Anisotropic chiral Rabi model with a Stark term: bounds on ⟨a†a⟩

A doublet (σz = ±1, σ₊ = σ₋† = |↑⟩⟨↓|) couples to untruncated oscillators a and b. In units of a's quantum,
H = a†a + b†b + 0.1σz a†a + 0.2(aσ₊ + a†σ₋) + (b†σ₊ + bσ₋).
Enclose ⟨a†a⟩ in the lowest of the states that H connects to |0,0,↓⟩ (no quanta in a, none in b).

Bounds are rounded outwards (lower ones down, upper ones up), and pivots are rounded down. Widths come from the printed numbers.

aσ₊ annihilates |0,0,↓⟩, and b†σ₊ and a†σ₋ alternately generate |0,0,↓⟩, |0,1,↑⟩, |1,1,↓⟩, |1,2,↑⟩, |2,2,↓⟩, …. In this chain d(n) = ⟨n|H|n⟩ and β(n) = ⟨n−1|H|n⟩², counting sites from 0.
|j,j,↓⟩: d(2j) = j + j − 0.1j = 1.9j, β(2j) = 0.04j.
|j,j+1,↑⟩: d(2j+1) = j + (j+1) + 0.1j = 2.1j + 1, β(2j+1) = j+1.
Thus d = 0, 1, 1.9, 3.1, 3.8, 5.2, 5.7, 7.3, … and β = 0, 1, 0.04, 2, 0.08, 3, 0.12, 4, ….

The lowest state is a trial state for H + εa†a, whose lowest level therefore obeys E(ε) ≤ E(0) + ε⟨a†a⟩. So E(0) is needed from above, and E(±ε) from below. The state ψ = (50, −31, 3, −1) has Σψ² = 3471 and Σdψ² = 961 + 17.1 + 3.1 = 981.2, and the links subtract 2(1550√1 + 93√0.04 + 3√2) ≥ 3145.68, so ⟨H⟩ ≤ (981.2 − 3145.68)/3471 ≤ −0.6235. Its own value of a†a, (9 + 1)/3471 ≈ 0.00288, is no bound.

For ε = 0.05, d(2j) = 1.95j and d(2j+1) = 2.15j + 1. For any weight q > 0, a link can lower the energy by at most qψ(n)² + (β/q)ψ(n−1)², by a completed square. So H ≥ diag R, with R(n) = d(n) − q(n) − β(n+1)/q(n+1) and q(0) = 0. The weights q(2j) = 1.6j and q(2j+1) = 1.6(j+1) give
R(2j) = 1.95j − 1.6j − 0.625 = 0.35j − 0.625,
R(2j+1) = 2.15j + 1 − 1.6(j+1) − 0.025 = 0.55j − 0.625.
Beyond site 3, R(n) ≥ R(4) = 0.075 ≥ x = −0.6236, so there the pivots of H − x, eliminated inwards by p(n) = d(n) − x − β(n+1)/p(n+1), are at least q(n). From q(4) = 3.2, rounding down:
p(3): 3.7736 − 0.08/3.2 → 3.7486
p(2): 2.5736 − 2/3.7486 → 2.04
p(1): 1.6236 − 0.04/2.04 → 1.6039
p(0): 0.6236 − 1/1.6039 → 0.0001
All are positive, so E(0.05) ≥ −0.6236.

For ε = −0.05, d(2j) = 1.85j and d(2j+1) = 2.05j + 1. The same q gives R(2j) = 0.25j − 0.625 and R(2j+1) = 0.45j − 0.625. Beyond site 3, R(n) ≥ R(4) = −0.125 ≥ x = −0.6239, and from q(4) = 3.2:
p(3): 3.6739 − 0.08/3.2 → 3.6489
p(2): 2.4739 − 2/3.6489 → 1.9257
p(1): 1.6239 − 0.04/1.9257 → 1.6031
p(0): 0.6239 − 1/1.6031 → 0.0001
So E(−0.05) ≥ −0.6239.

Hence ⟨a†a⟩ ≥ (−0.6236 + 0.6235)/0.05 = −0.002 (which is trivial) and ⟨a†a⟩ ≤ (−0.6235 + 0.6239)/0.05 = 0.008. With more digits in the energies, and ⟨a†a⟩ ≈ 0.00326 as the scale:
last site kept | ε | lower | upper | width/⟨a†a⟩
1 | ±0.1 | −0.07 | 0.07 | 43
1 | ±0.01 | −0.70 | 0.70 | 429
1 | ±0.001 | −7.0 | 7.0 | 4294
3 | ±0.1 | 0.00296 | 0.00357 | 0.19
3 | ±0.01 | 0.0022 | 0.0044 | 0.67
3 | ±0.001 | −0.008 | 0.014 | 6.7
6 | ±0.1 | 0.00306 | 0.00347 | 0.13
6 | ±0.01 | 0.003236 | 0.003277 | 0.013
6 | ±0.001 | 0.0032536 | 0.0032586 | 0.0015

The curvature −E″(0) ≈ 0.0040 adds about 0.0040|ε| to the width at small ε, while errors in the energies are divided by |ε|. From the row with last site 6 and ε = ±0.001, 0.0032536 ≤ ⟨a†a⟩ ≤ 0.0032586.